The saturation field of the spin-½ Heisenberg J₁–J₃ chain

Each site n ∈ ℤ has a spin Sₙ of length ½ (ħ = 1), and

H = H₀ − h Sᶻ_total, with H₀ = Σₙ [Sₙ·Sₙ₊₁ − 2 Sₙ·Sₙ₊₃].

Bracket h_sat, the least h at which the polarized state is a ground state.

Bounds are rounded outwards (lower ones down, upper ones up), but values after ≈ are rounded to the nearest.

The polarized state has ⟨H₀⟩ = 1/4 − 2 × 1/4 = −0.25 per site. A magnon (one spin lowered by a step) of momentum k costs h + T(k), with T(k) = 1 + cos k − 2 cos 3k.

With u = cos k, h + T = h − 8u³ + 7u + 1. This is h at k = 0 and h + 2 at k = π. Over all k, the largest root in h occurs at k ≈ 0.682π. Below it a magnon lowers the energy, so h_sat ≥ h₁ = (−18 + 7√42)/18 ≈ 1.520288.

For each spin let ν = ½ − Sᶻ and β = S⁺. Then, summing the quadratic form over sites, H = const + β†(h + T)β + V, with

V = Σₙ [νₙνₙ₊₁ − 2 νₙνₙ₊₃].

Magnons attract through νₙνₙ₊₃, so h₁ might not suffice.

From above, H is the sum of the translates of

K = (1/3) (S₁·S₂ + S₂·S₃ + S₃·S₄) − 2 S₁·S₄ − h[(1/4) (Sᶻ₁ + Sᶻ₂ + Sᶻ₃ + Sᶻ₄)],

whose polarized state lies below all its states with 1, 2, 3 and 4 magnons beyond h ≈ 2.0474, 1.082, 0.682 and 0.000, so h_sat ≤ 2.048. Adding to K the best terms that cancel between translates gives 1.52029.

So 1.52028 ≤ h_sat ≤ 1.52029, which is within 0.00001 of h₁. The upper bound comes from K with the best terms added, by a separate certificate that is not printed.

With coupling g on Sₙ·Sₙ₊₃, the cluster S₁…S₆ confirms each h₁ as h_sat to 0.00001:

g | h₁ | reached at
−0.5 | (9 + 5√15)/18 ≈ 1.5758 | k ≈ 0.723π
−1 | 8√3/9 ≈ 1.5396 | k ≈ 0.696π
−3 | (−18 + 10√10)/9 ≈ 1.5136 | k ≈ 0.677π
−4 | (−54 + 13√39)/18 ≈ 1.5103 | k ≈ 0.674π
−6 | (−90 + 19√38)/18 ≈ 1.5069 | k ≈ 0.672π